Contact wells on a network of wires

(a) A network has the vertices A, B, wires of lengths AB = 1, and two infinite leads at B. A continuous ψ on it has the energy ∫ψ′² − Σgᵢψ(i)², with g = (1/2, 1/2) at the vertices. Enclose the lowest energy E₀.
(b) As in (a), with g = (1, 1/2).
(c) As in (a), with g = (3/2, 1/2).

Bounds are rounded outwards (lower ones down, upper ones up). Gaps and percentages come from the rounded numbers as printed.

(a) At fixed values v on the wells, the least ∫(ψ′² + κ²ψ²) is κv·Mv. A stretch of length L adds coth κL to M's diagonal at both ends and −1/sinh κL between them, and a half-line adds 1. So E₀ ≥ −κ² exactly when κM − diag g ≥ 0, and as no off-diagonal entry is positive it is enough that κ(Mv)ᵢ ≥ gᵢvᵢ for one positive v. Rational e^κ makes M rational.

κ = ln 3 gives (coth, 1/sinh) = (5/4, 3/4) for L = 1. With v = (1, 1),
  (1/2) ln 3 ≥ 1/2, as (Mv)₁ = 5/4 − 3/4 = 1/2
  (5/2) ln 3 ≥ 1/2, as (Mv)₂ = −3/4 + 13/4 = 5/2
so E₀ ≥ −ln²3 > −1.207.

κ = ln(5/3) gives (coth, 1/sinh) = (17/8, 15/8) for L = 1. With v = (5, 3),
  5 ln(5/3) ≥ 5/2, as (Mv)₁ = 85/8 − 45/8 = 5
  3 ln(5/3) ≥ 3/2, as (Mv)₂ = −75/8 + 99/8 = 3
so E₀ ≥ −ln²(5/3) > −0.261.

κ = ln(8/5) gives (coth, 1/sinh) = (89/39, 80/39) for L = 1. Then v = (2, 1) has Mv = (98/39, 7/39), and κv·Mv = (196/39 + 7/39) ln(8/5) < 2 + 1/2 = Σgv². So E₀ ≤ −ln²(8/5) < −0.220.

So −0.261 ≤ E₀ ≤ −0.220, a gap of 16% of |E₀|. Numerically (uncertified) E₀ ≈ −0.2500. On the same scale the lower bounds −1.207 and −0.261 miss it by 383% and 4.4%, and the upper by 12%.

(b) κ = ln 5 gives (coth, 1/sinh) = (13/12, 5/12) for L = 1. With v = (1, 1),
  (2/3) ln 5 ≥ 1, as (Mv)₁ = 13/12 − 5/12 = 2/3
  (8/3) ln 5 ≥ 1/2, as (Mv)₂ = −5/12 + 37/12 = 8/3
so E₀ ≥ −ln²5 > −2.591.

κ = ln(8/3) gives (coth, 1/sinh) = (73/55, 48/55) for L = 1. With v = (3, 1),
  (171/55) ln(8/3) ≥ 3, as (Mv)₁ = 219/55 − 48/55 = 171/55
  (39/55) ln(8/3) ≥ 1/2, as (Mv)₂ = −144/55 + 183/55 = 39/55
so E₀ ≥ −ln²(8/3) > −0.963.

κ = ln(5/2) gives (coth, 1/sinh) = (29/21, 20/21) for L = 1. Then v = (3, 1) has Mv = (67/21, 11/21), and κv·Mv = (67/7 + 11/21) ln(5/2) < 9 + 1/2 = Σgv². So E₀ ≤ −ln²(5/2) < −0.839.

So −0.963 ≤ E₀ ≤ −0.839, a gap of 14% of |E₀|. Numerically (uncertified) E₀ ≈ −0.8911. On the same scale the lower bounds −2.591 and −0.963 miss it by 191% and 8.1%, and the upper by 5.8%.

(c) κ = ln 8 gives (coth, 1/sinh) = (65/63, 16/63) for L = 1. With v = (1, 1),
  (7/9) ln 8 ≥ 3/2, as (Mv)₁ = 65/63 − 16/63 = 7/9
  (25/9) ln 8 ≥ 1/2, as (Mv)₂ = −16/63 + 191/63 = 25/9
so E₀ ≥ −ln²8 > −4.33.

κ = ln(9/2) gives (coth, 1/sinh) = (85/77, 36/77) for L = 1. With v = (5, 1),
  (389/77) ln(9/2) ≥ 15/2, as (Mv)₁ = 425/77 − 36/77 = 389/77
  (59/77) ln(9/2) ≥ 1/2, as (Mv)₂ = −180/77 + 239/77 = 59/77
so E₀ ≥ −ln²(9/2) > −2.27.

κ = ln 4 gives (coth, 1/sinh) = (17/15, 8/15) for L = 1. Then v = (4, 1) has Mv = (4, 1), and κv·Mv = (16 + 1) ln 4 < 24 + 1/2 = Σgv². So E₀ ≤ −ln²4 < −1.92.

So −2.27 ≤ E₀ ≤ −1.92, a gap of 16% of |E₀|. Numerically (uncertified) E₀ ≈ −2.133. On the same scale the lower bounds −4.33 and −2.27 miss it by 103% and 6.4%, and the upper by 10%.